Building the Kantorovich potential of five electrons on 11 sites of a simple cubic lattice

A finite lattice model has five electrons, at most one per site. The sites are A (0,1,0), B (1,1,0), C (1,2,0), D (1,0,1), E (2,0,1), F (0,1,1), G (1,1,1), H (1,2,1), J (0,3,1), K (1,0,2), L (1,1,2). The softened Coulomb pair energy 180/(r + 1) is rounded to w = 90, 75, 66, 60, 56, 52, 47, 43, 42, 39 at squared distances r² = 1, 2, 3, 4, 5, 6, 8, 10, 11, 13. The mean occupations are ρ = A 0.4, B 0.5, C 0.4, D 0.5, E 0.3, F 0.5, G 0.9, H 0.5, J 0.2, K 0.3, L 0.5. A plan is a mixture of configurations (lists of occupied sites) with these means, and V is the least mean repulsion of any plan. No quantum state with these occupations has less.

The pair energies are
   B  C  D  E  F  G  H  J  K  L
A 90 75 66 52 90 75 66 56 52 56
B    90 75 66 75 90 75 52 56 60
C       56 52 66 75 90 66 47 56
D          90 75 90 60 43 90 75
E             56 75 56 39 75 66
F                90 75 60 66 75
G                   90 56 75 90
H                      75 56 75
J                         42 52
K                            90

Given any potential u on the sites, call a configuration's repulsion minus its sum of u its net energy. If c is the lowest of the 462 net energies, averaging gives V ≥ c + Σ u_i ρ_i. Start from u = 0. The lowest configuration is ACEJK, so V ≥ c = 75 + 52 + 56 + 52 + 52 + 66 + 47 + 39 + 75 + 42 = 556.

If every lowest configuration has at most k electrons in a set S, but ρ(S) > k, raising u on S by δ gains δ(ρ(S) − k), until a fuller configuration ties. Each step scans many sets for an S with a large gain. It lists the configurations that are lowest, then one that ties with them soonest and its present net energy. A site written twice counts double, and is raised by 2δ.
1. S = ABCFGH has ρ = 3.2 but gets 2 from ACEJK. ACEFJ has 3 there, at 612, so δ = 56. Now u = (56, 56, 56, 0, 0, 56, 56, 56, 0, 0, 0), c = 444, V ≥ 623.2.
2. S = DFGL has ρ = 2.4 but gets at most 1 from ACEFJ, ACEJK. CEFGJ has 2 there, at 635 − 56 − 56 − 56 = 467, so δ = 23. Now u = (56, 56, 56, 23, 0, 79, 79, 56, 0, 0, 23), c = 421, V ≥ 655.4.
3. S = BDGHL has ρ = 2.9 but gets at most 1 from ACEFJ, CEFGJ. BDFHJ has 3 there, at 665 − 56 − 23 − 79 − 56 = 451, so δ = 30/2 = 15. Now u = (56, 71, 56, 38, 0, 79, 94, 71, 0, 0, 38), c = 406, V ≥ 683.9.
4. S = DEGKL has ρ = 2.5 but gets at most 2 from BDFHJ, CEFGJ. ACEGL has 3 there, at 672 − 56 − 56 − 94 − 38 = 428, so δ = 22. Now u = (56, 71, 56, 60, 22, 79, 116, 71, 0, 22, 60), c = 362, V ≥ 694.9.
5. S = BDEGHK has ρ = 3 but gets 2 from ACEGL, CEFGJ. BEFGJ has 3 there, at 659 − 71 − 22 − 79 − 116 = 371, so δ = 9. Now u = (56, 80, 56, 69, 31, 79, 125, 80, 0, 31, 60), c = 344, V ≥ 703.9.
6. S = BCDHK has ρ = 2.2 but gets 1 from ACEGL, BEFGJ, CEFGJ. ADGHJ has 2 there, at 677 − 56 − 69 − 125 − 80 = 347, so δ = 3. Now u = (56, 83, 59, 72, 31, 79, 125, 83, 0, 34, 60), c = 341, V ≥ 707.5.
7. S = DEFGHKL has ρ = 3.5 but gets 3 from ACEGL, ADGHJ, BEFGJ, BFGJK, CEFGJ. AEGHK has 4 there, at 672 − 56 − 31 − 125 − 83 − 34 = 343, so δ = 2. Now u = (56, 83, 59, 74, 33, 81, 127, 85, 0, 36, 62), c = 335, V ≥ 708.5.
8. S = BCDG has ρ = 2.3 but gets at most 2 from ACEGL, ADGHJ, AEGHK, BDFHL, BEFGJ, BEFHL, BFGJK, CEFGJ. ACDGL has 3 there, at 714 − 56 − 59 − 74 − 127 − 62 = 336, so δ = 1. Now u = (56, 84, 60, 75, 33, 81, 128, 85, 0, 36, 62), c = 333, V ≥ 708.8.
9. S = BCDEGHK has ρ = 3.4 but gets 3 from ACDGL, ACEGL, ADGHJ, BDFHL, BEFGJ, BFGJK, CDFGJ, CEFGJ. AEGHK has 4 there, at 672 − 56 − 33 − 128 − 85 − 36 = 334, so δ = 1. Now u = (56, 85, 61, 76, 34, 81, 129, 86, 0, 37, 62), c = 330, V ≥ 709.2.
10. S = DEFGGHL has ρ = 4.1 but gets at most 4 from ACDGL, ACEGL, ADGHJ, AEGHK, BDFHL, BDGHJ, BEFGJ, BFGHK, BFGJK, BGHJK, CDFGJ, CEFGJ. BEFGH has 5 there, at 748 − 85 − 34 − 81 − 129 − 86 = 333, so δ = 3. Now u = (56, 85, 61, 79, 37, 84, 135, 89, 0, 37, 65), c = 318, V ≥ 709.5.
11. S = DEFGGHJKLL has ρ = 5.1 but gets 5 from ACDGL, ACEGL, ADGHJ, AEGHK, BDFHL, BDGHJ, BEFGH, BEFGJ, BFGHK, CDFGJ, CEFGJ. ADGHL has 6 there, at 743 − 56 − 79 − 135 − 89 − 65 = 319, so δ = 1. Now u = (56, 85, 61, 80, 38, 85, 137, 90, 1, 38, 67), c = 313, V ≥ 709.6.

The lowest configurations can now be mixed into ρ, and such a plan attains the bound:
probability | configuration | repulsion | sum of u
0.2 | ACDGL | 75 + 66 + 75 + 56 + 56 + 75 + 56 + 90 + 75 + 90 = 714 | 401
0.2 | BFGHK | 75 + 90 + 75 + 56 + 90 + 75 + 66 + 90 + 75 + 56 = 748 | 435
0.1 | ACEGL | 75 + 52 + 75 + 56 + 52 + 75 + 56 + 75 + 66 + 90 = 672 | 359
0.1 | AEGHK | 52 + 75 + 66 + 52 + 75 + 56 + 75 + 90 + 75 + 56 = 672 | 359
0.1 | BDFHL | 75 + 75 + 75 + 60 + 75 + 60 + 75 + 75 + 75 + 75 = 720 | 407
0.1 | BDGJL | 75 + 90 + 52 + 60 + 90 + 43 + 75 + 56 + 90 + 52 = 683 | 370
0.1 | BEFGH | 66 + 75 + 90 + 75 + 56 + 75 + 56 + 90 + 75 + 90 = 748 | 435
0.1 | CDFGJ | 56 + 66 + 75 + 66 + 75 + 90 + 43 + 90 + 60 + 56 = 677 | 364
Hence V = 0.2·714 + 0.2·748 + 0.1·672 + 0.1·672 + 0.1·720 + 0.1·683 + 0.1·748 + 0.1·677 = 709.6, which is 112.41 below the mean field, Σ_{i<j} w_ij ρ_i ρ_j = 822.01. Relative to that 112.41, the gap was 137% initially, 23% after step 3, 1.9% after step 6, 0.36% after step 9 and 0.089% after step 10.